Weighted cluster bounds for the spinless t–V model on a chain with four-rings and four sites per cell at n = 1/2

Spinless fermions move on an infinite one-dimensional lattice with sites A, B, C and D in each cell. Each cell's bonds, with the far end's cell offset in brackets, are of four types:
  α: A–C
  β: A–D, B–C
  γ: B–D
  δ: B–B(1), D–D(1)
Coordination numbers are 2 for A and C, and 4 for B and D.

  H = Σ_bonds [−t T_ij + V q_i q_j],

with T_ij = c†_i c_j + h.c. and q_i = n_i − ½. Here t = 1 and V = 6. There are n = 1/2 fermions per site, or 2 per cell, and e is the ground-state energy per site. How well do clusters of 2 to 14 sites bound e from below?

Bounds are rounded outwards (lower ones down, upper ones up), and a tiny safety margin can shift even round values. Unless stated otherwise, gaps and percentages come from the printed numbers.

Single bonds. First write H as a sum of two-site operators h.
  α, 1 per cell (1 = A, 2 = C): h = −T_12 + 6 q_1 q_2. With N = 0 to 2 fermions the lowest levels are 1.5, −2.5 and 1.5.
  β, 2 per cell (1 = A, 2 = D): the same h as α.
  γ, 1 per cell (1 = B, 2 = D): the same h as α.
  δ, 2 per cell (1 = B, 2 = B): the same h as α.
The minima add, so e ≥ [−2.5 + 2 × (−2.5) − 2.5 + 2 × (−2.5)]/4 = −3.7500.

Upper bounds come from trial states. Uncorrelated sites, filled at random, have energy 0. A Hartree–Fock state in a doubled cell (densities that differ by up to 0.97 on equivalent sites) gives e ≤ −2.370798. A matrix-product state of bond dimension 16 gives e ≤ −2.371100. A gap is the distance from a lower bound to −2.371100, relative to the energy 2.371100 gained over the uncorrelated sites.

Anderson's clusters. Averaging a ground state over the lattice's symmetries keeps its energy and gives equivalent terms equal means. The equivalent sites are A ~ C and B ~ D. So if a cluster operator h has the same total coefficient, for each type of term, as one cell of H, then 4e = ⟨h⟩, which is at least the lowest level λ of h over all sectors of particle number. Particle–hole symmetry makes a chemical potential unnecessary. A cluster's means refer to the lowest state of h, or to a mixture if there are several. Several clusters (I, II, …) may share h, and then their λ add. In equal sharing, each of them counts once for every symmetric copy that it has per cell. The table gives the lower bound on e when each total is shared equally, and when the shares are optimized. Sites are named by position, so B1 is site B of cell 1.
row | sites | shape | bonds | largest sector | equal weights | optimized | gap | seconds
(a) | A0 B0 C0; B0 D0 B1 | path; path | 1α 1β; 1γ 1δ | 3 | −2.806546 | −2.806546 | 18% | <0.1
(b) | A0 B0 C0 D0; B0 D0 B1 D1 | 4-ring; 4-ring | 1α 2β 1γ; 2γ 2δ | 6 | −2.779925 | −2.750001 | 16% | <0.1
(c) | A0 B0 C0 D0; A0 B0 C0 B1 | 4-ring; path | 1α 2β 1γ; 1α 1β 1δ | 6 | −2.786134 | −2.750001 | 16% | <0.1
(d) | A0 B0 C0 D0 B1 | 4-ring, one dangling site | 1α 2β 1γ 1δ | 10 | −2.525375 | −2.478065 | 4.5% | <0.1
(e) | A0 B0 C0 D0 B1 D1 | two 4-rings | 1α 2β 2γ 2δ | 20 | −2.487489 | −2.461612 | 3.8% | <0.1
(f) | B0 A1 B1 C1 D1 B2 | 4-ring, two dangling sites | 1α 2β 1γ 2δ | 20 | −2.422822 | −2.401091 | 1.3% | <0.1
(g) | A0 B0 C0 D0 A1 B1 D1 | two 4-rings, one dangling site | 1α 3β 2γ 2δ | 35 | −2.462368 | −2.438434 | 2.8% | <0.1
(h) | B0 D0 A1 B1 C1 D1 B2 | two 4-rings, one dangling site | 1α 2β 2γ 3δ | 35 | −2.424452 | −2.385653 | 0.61% | 0.1
(i) | A0 B0 C0 D0 A1 B1 C1 D1 | three 4-rings | 2α 4β 2γ 2δ | 70 | −2.437893 | −2.437893 | 2.8% | <0.1
(j) | B0 D0 A1 B1 C1 D1 B2 D2 | three 4-rings | 1α 2β 3γ 4δ | 70 | −2.425002 | −2.376250 | 0.22% | <0.1
(k) | A0 B0 C0 D0 A1 B1 C1 D1 B2 | three 4-rings, one dangling site | 2α 4β 2γ 3δ | 126 | −2.403904 | −2.383330 | 0.52% | 0.2
(l) | A0 B0 C0 D0 A1 B1 C1 D1 B2 D2 | four 4-rings | 2α 4β 3γ 4δ | 252 | −2.401904 | −2.373647 | 0.11% | 0.3
(m) | A0 B0 C0 D0 A1 B1 C1 D1 A2 B2 C2 D2 | five 4-rings | 3α 6β 3γ 4δ | 924 | −2.390274 | −2.373355 | 0.095% | 0.6
(n) | B0 D0 A1 B1 C1 D1 A2 B2 C2 D2 B3 D3 | five 4-rings | 2α 4β 4γ 6δ | 924 | −2.402679 | −2.371730 | 0.027% | 0.6
(o) | A0 B0 C0 D0 A1 B1 C1 D1 A2 B2 C2 D2 B3 D3 | six 4-rings | 3α 6β 4γ 6δ | 3432 | −2.392019 | −2.371528 | 0.018% | 4
With equal weights (g), (h), (i), (j), (n) and (o) each lose to some smaller cluster. Optimized, (h) with 7 sites beats every equal-weight row. At equal size, optimized (f) beats (e) despite having fewer bonds.

Number the sites as listed, from 1. Row (b) has bonds α 13, β 14 23, γ 24 in I and γ 12 34, δ 13 24 in II. Its optimized weights round to
  h on I = −T_13 − 2(T_14 + T_23)/2 − T_24 + 6 q_1 q_3 + 12(q_1 q_4 + q_2 q_3)/2.
  h on II = −2(T_13 + T_24)/2 + 6(q_1 q_2 + q_3 q_4)/2 + 12(q_1 q_3 + q_2 q_4)/2.
With 0, 1, 2, … fermions the lowest levels are about 4.50, −2.80, −5.500, −2.80, 4.50 on I; 4.50, −1.00, −5.500, −1.00, 4.50 on II. The proved minima give e ≥ [−5.500001 − 5.500001]/4 ≥ −2.750001.

Row (e) has bonds α 13, β 14 23, γ 24 56, δ 25 46. Its optimized weights round to
  h = −T_13 − 2(T_14 + T_23)/2 − 0.7 T_24 − 0.3 T_56 − 2(T_25 + T_46)/2 + 6 q_1 q_3 + 12(q_1 q_4 + q_2 q_3)/2 + 12.57 q_2 q_4 − 6.57 q_5 q_6 + 12(q_2 q_5 + q_4 q_6)/2.
The levels are about 9.00, −4.22, −9.845, −9.846, −9.845, −4.22, 9.00. The proved minimum gives e ≥ −9.846464/4 = −2.461616. A separate certificate, not shown, has less rounded coefficients, and its own minimum over all particle numbers gives −2.461612.

Row (f) has bonds α 24, β 25 34, γ 35, δ 13 36. Its optimized weights round to
  h = −T_24 − 0.68 T_25 − 1.32 T_34 − T_35 − 2(T_13 + T_36)/2 + 6 q_2 q_4 − 5.04 q_2 q_5 + 17.04 q_3 q_4 + 6 q_3 q_5 + 12(q_1 q_3 + q_3 q_6)/2.
The levels are about 9.00, −8.98, −9.604, −9.13, −9.604, −8.98, 9.00. The proved minimum gives e ≥ −9.604366/4 ≥ −2.401092. A separate certificate with less rounded coefficients gives −2.401091.

Row (j) has bonds α 35, β 36 45, γ 12 46 78, δ 14 26 47 68. In its certificate, h is the sum over rows of the coefficient times the average of the operators.
operators | equal share | mean at equal shares (uncertified) | optimized coefficient, rounded
T_ij on γ bonds, total −1:
  T_12, T_78 | 2/3 | 0.29 | −0.29
  T_46 | 1/3 | 0.02 | −0.71
q_i q_j on γ bonds, total 6:
  q_1 q_2, q_7 q_8 | 2/3 | −0.24 | −5.35
  q_4 q_6 | 1/3 | −0.22 | 11.35
The terms that leave no choice add −T_35 − 2(T_36 + T_45)/2 − 2(T_14 + T_26 + T_47 + T_68)/4 + 6 q_3 q_5 + 12(q_3 q_6 + q_4 q_5)/2 + 12(q_1 q_4 + q_2 q_6 + q_4 q_7 + q_6 q_8)/4.
The levels are about 9.00, −3.60, −9.23, −9.44, −9.505, −9.44, −9.23, −3.60, 9.00. The proved minimum gives e ≥ −9.504997/4 ≥ −2.376250. Equal weights let ⟨T_12⟩ exceed ⟨T_46⟩ by 0.27, and the optimum brings both to about 0.11.

Reweighting (j) gains 0.048752, or 90% of its gap at equal weights. By the unrounded bounds of separate runs, reweighting only q_i q_j gives 80% of that gain and only T_ij gives 31%.

The gap 0.005150 of (j) splits among the terms of H by the difference of their uncertified means:
term | coefficient per site | mean in the bound | in the best trial state | part of the gap
T_ij on α bonds | −0.25 | 0.32189 | 0.30761 | 0.0036
T_ij on β bonds | −0.5 | 0.15876 | 0.15470 | 0.0020
T_ij on γ bonds | −0.25 | 0.11403 | 0.10396 | 0.0025
T_ij on δ bonds | −0.5 | 0.13147 | 0.10942 | 0.0110
q_i q_j on α bonds | 1.5 | −0.24320 | −0.24367 | −0.0007
q_i q_j on β bonds | 3 | −0.23138 | −0.23345 | −0.0062
q_i q_j on γ bonds | 1.5 | −0.23572 | −0.23761 | −0.0028
q_i q_j on δ bonds | 3 | −0.23655 | −0.23796 | −0.0042

Result: −2.371528 ≤ e ≤ −2.371100, a gap of 0.018%. The lower bound comes from row (o), by a separate certificate that is not shown.